A stack of six layers of electrons and holes

Fermions with the Coulomb interaction fill parallel planes, each with density 1/(πr_s²) and a neutralizing background in that plane, with no tunnelling. In Hartree units, we bound the ground-state energy per particle, ε, for d = 0.5, 1 and 2.

Layer | Height z | Charge | r_s | Flavours | Principal masses
1 | 0 | −1 | 2 | 4 | 2
2 | d | −1 | 1 | 4 | 1, 9
3 | 3d | −1 | 0.6 | 4 | 1
4 | 5d | 1 | 1 | 6 | 5
5 | 6d | 1 | 1 | 4 | 1
6 | 7d | −1 | 1.5 | 4 | 0.5, 4.5

Bounds on ε are rounded outwards (lower ones down, upper ones up). Gaps and the trial's gain come from the printed numbers.

A layer with ν flavours has kinetic energy at least t = 1/(ν m r_s²), and its Fermi sea has the exchange energy −8/(3π√ν r_s), with m the masses' geometric mean and exchange reduced by the ellipse. From above, each layer is independently a sea, a polarized sea or a crystal (a polarized determinant of Gaussians on a triangular lattice). Let x be its share of the particles.

Layer | Share x | t | Exchange | Best state | Kinetic | Potential
1 | 9/233 | 0.0312 | −0.212 | crystal | 0.15744 | −0.45836
2 | 36/233 | 0.0833 | −0.394 | polarized | 0.33333 | −0.78890
3 | 100/233 | 0.6944 | −0.707 | sea | 0.69444 | −0.70736
4 | 36/233 | 0.0333 | −0.347 | crystal | 0.25190 | −0.91671
5 | 36/233 | 0.2500 | −0.424 | sea | 0.25000 | −0.42441
6 | 16/233 | 0.0741 | −0.263 | polarized | 0.29630 | −0.52593
So Σxt = 0.3610 and ε ≤ −0.232.

From below (Onsager, Lieb–Narnhofer), smear each charge of layer i, and its background, over a ball of radius Rᵢ, and let zᵢⱼ be the layers' distances. By Newton's theorem that can only lower repulsion, and leaves attraction alone if Rᵢ + Rⱼ ≤ zᵢⱼ. The smeared energy is positive, once the self-energies 3x/(5R) are added. A sheet's potential is −2πn|z|, so unsmearing the backgrounds costs xᵢ⟨|zᵢⱼ + h − h′| − zᵢⱼ⟩/r_s,j² for each ordered pair of layers, h and h′ being heights in their balls. Within a layer that's 18xR/(35r_s²). For hollow shells 3/5 and 18/35 become 1/2 and 2/3.

d = 0.5 | 1 | 2 | 3 | 4 | 5 | 6
R | 1.06 | 0.92 | 0.52 | 0.48 | 0.3 | 0.2
R/r_s | 0.53 | 0.92 | 0.87 | 0.48 | 0.30 | 0.13
self-energy | 0.0219 | 0.1008 | 0.4952 | 0.1931 | 0.3090 | 0.2060
own background | 0.0053 | 0.0731 | 0.3188 | 0.0381 | 0.0238 | 0.0031
Opposite charges about touch for 3–4 (0.52 + 0.48 ≤ 1) and 5–6 (0.3 + 0.2 ≤ 0.5). The overlap 1–2 (1.06 + 0.92 > 0.5) costs 0.0120, 2–3 (0.92 + 0.52 > 1) costs 0.0018 and 4–5 (0.48 + 0.3 > 0.5) costs 0.0007. The remaining overlap 1–3 costs less than 0.0001. So ε ≥ 0.3610 − 1.3260 − 0.4622 − 0.0146, which certifies −1.442.

d = 1 | 1 | 2 | 3 | 4 | 5 | 6
R | 1.3 | 1.03 | 0.65 | 1.01 | 0.57 | 0.43
R/r_s | 0.65 | 1.0 | 1.1 | 1.0 | 0.57 | 0.29
self-energy | 0.0178 | 0.0900 | 0.3962 | 0.0918 | 0.1626 | 0.0958
own background | 0.0065 | 0.0818 | 0.3985 | 0.0803 | 0.0453 | 0.0067
Opposite charges about touch for 5–6 (0.57 + 0.43 ≤ 1). The overlap 1–2 (1.3 + 1.03 > 1) costs 0.0043 and 4–5 (1.01 + 0.57 > 1) costs 0.0017. So ε ≥ 0.3610 − 0.8542 − 0.6191 − 0.0060, which certifies −1.119.

d = 2 | 1 | 2 | 3 | 4 | 5 | 6
R | 1.87 | 1.07 | 0.65 | 1.08 | 0.96 | 1.04
R/r_s | 0.94 | 1.1 | 1.1 | 1.1 | 0.96 | 0.69
self-energy | 0.0124 | 0.0866 | 0.3962 | 0.0858 | 0.0966 | 0.0396
own background | 0.0093 | 0.0850 | 0.3985 | 0.0858 | 0.0763 | 0.0163
Opposite charges about touch for 5–6 (0.96 + 1.04 ≤ 2). The overlap 1–2 (1.87 + 1.07 > 2) costs 0.0004. The remaining overlap 4–5 costs less than 0.0001. So ε ≥ 0.3610 − 0.7172 − 0.6712 − 0.0005, which certifies −1.028.

ε ≥ | d = 0.5 | d = 1 | d = 2
equal shells | −1.922 (R = 0.25) | −1.205 (R = 0.5) | −1.143 (R = 0.67)
unequal shells | −1.363 | −1.138 | −1.077
unequal balls | −1.442 | −1.119 | −1.028
best gap/0.593, the trial's gain over Σxt | 191% | 150% | 134%